Bound states of a network with nine attractive vertices and two leads

The wires are AB, AC, BD, DE, EF, EG, EH, GH, GJ, HI, IK, IL, JK of length 1. Half-infinite leads start at D and H. A continuous ψ has the energy ∫ψ′² + Σαψ(vertex)², with α = −1 at A, B, C, D, E, H, I, J and K; α = 0 at F, G and L. Count the levels λ = −κ² below the continuum, and bound them.

Bounds on λ and κ are rounded outwards (lower ones down, upper ones up), and for the supersolution κ coth κℓ is rounded down and κ/sinh κℓ up. Percentages and factors come from the printed bounds, and are rounded up.

For given vertex values, named after the vertices, the least energy is approached with ψ linear on the wires and nearly constant on the leads:

A² + B² + D² + 3E² + F² + 3G² + 2H² + 2I² + J² + K² + L² − 2AB − 2AC − 2BD − 2DE − 2EF − 2EG − 2EH − 2GH − 2GJ − 2HI − 2IK − 2IL − 2JK
= (F − E)² + (L − I)² + (A − B − C)² − (C + B)² + (B − D)² + (I − H − K)² + (J − G − K)² − (K + G + H)² + 3(G − E/3)² + 2(H − E/2)² + (7/6)(E − 6D/7)² − (6/7)D².

With three negative squares, there are exactly three negative levels.

Cutting every wire at its midpoint lowers all levels, and forcing ψ = 0 at a vertex's neighbours raises the lowest. Either way, each attractive vertex is left at the centre of a star, whose κ solves one equation.

vertex | cut star | pinned star
A, B, J, K | κ[2 tanh(κ/2)] = 1, κ ≤ 1.044 | unbound: Σ1/ℓ = 2 ≥ 1
C | κ[tanh(κ/2)] = 1, κ ≤ 1.544 | unbound: Σ1/ℓ = 1 ≥ 1
D | κ[1 + 2 tanh(κ/2)] = 1, κ ≤ 0.624 | unbound: Σ1/ℓ = 2 ≥ 1
E | κ[4 tanh(κ/2)] = 1, κ ≤ 0.723 | unbound: Σ1/ℓ = 4 ≥ 1
H | κ[1 + 3 tanh(κ/2)] = 1, κ ≤ 0.553 | unbound: Σ1/ℓ = 3 ≥ 1
I | κ[3 tanh(κ/2)] = 1, κ ≤ 0.84 | unbound: Σ1/ℓ = 3 ≥ 1

So λ₁ ≥ −2.39. No pinned star binds, though the network does.

For given vertex values, the least energy plus κ²∫ψ² is a quadratic form. Its matrix Q has the diagonal α + κ×(leads) + Σκ coth κℓ and the off-diagonals −κ/sinh κℓ. At κ = 1.2, (κ coth κℓ, κ/sinh κℓ) is (1.439, 0.795) for ℓ = 1. Rounded down and applied to (12, 6, 22, 2, 1, 1, 1, 1, 1, 1, 1, 1), Q gives

A: 1.878×12 − 0.795×(6 + 22) = 0.276
B: 1.878×6 − 0.795×(12 + 2) = 0.138
C: 0.439×22 − 0.795×12 = 0.118
D: 3.078×2 − 0.795×(6 + 1) = 0.591
E: 4.756×1 − 0.795×(2 + 1 + 1 + 1) = 0.781
F: 1.439×1 − 0.795×1 = 0.644
G: 4.317×1 − 0.795×(1 + 1 + 1) = 1.932
H: 4.517×1 − 0.795×(1 + 1 + 1) = 2.132
I: 3.317×1 − 0.795×(1 + 1 + 1) = 0.932
J: 1.878×1 − 0.795×(1 + 1) = 0.288
K: 1.878×1 − 0.795×(1 + 1) = 0.288
L: 1.439×1 − 0.795×1 = 0.644

Such a positive vector with no negative row (a supersolution) makes Q positive semidefinite, so λ₁ ≥ −1.44. In general Q has one negative pivot for each level below −κ². Take the pivots from A to L.

At κ = 1.189 they are 1.86, 1.52, 0.014, 0.270, 2.37, 1.16, 3.96, 3.83, 3.13, 1.69, 1.27, 1.19, and at 1.188 the negative one is D's −0.038, so −1.4138 ≤ λ₁ ≤ −1.4113.
At κ = 0.78 they are 1.39, 0.800, −0.829, 1.68, 3.29, 0.946, 3.27, 2.60, 2.27, 1.09, 0.196, 0.0074, and at 0.779 the negative ones are C's −0.83 and L's −0.011, so −0.6084 ≤ λ₂ ≤ −0.6068.
At κ = 0.352 they are 1.08, 0.195, −4.88, 0.581, 1.51, 0.406, 1.49, −3.70, 2.38, 1.14, 0.128, 0.022, and at 0.351 the negative ones are C's −4.9, H's −3.9 and L's −0.045, so −0.12391 ≤ λ₃ ≤ −0.12320.

Against those upper bounds, κ² of the deepest cut stars overstates the binding energies by at most 69%, 80% and a factor of 8.9, and the supersolution, with κ set just above the numerical ground state's, overstates the first by at most 2.1%.

With R the inverse of the zero-energy form's matrix, changing one α by −1/Rᵥᵥ makes that form singular, and a level passes through zero.

vertex | α | Rᵥᵥ | the count becomes
A | −1 | 0 | 3 for every α
B | −1 | −1/6 | 2 for α ≥ 5
C | −1 | −7/6 | 2 for α ≥ −1/7 ≈ −0.143
D | −1 | −7/6 | 2 for α ≥ −1/7 ≈ −0.143
E | −1 | 0 | 3 for every α
F | 0 | 1 | 4 for α < −1
G | 0 | 1/3 | 4 for α < −3
H | −1 | 1/2 | 4 for α < −3
I | −1 | 1/3 | 4 for α < −4
J | −1 | 1/2 | 4 for α < −3
K | −1 | −1/6 | 2 for α ≥ 5
L | 0 | 4/3 | 4 for α < −3/4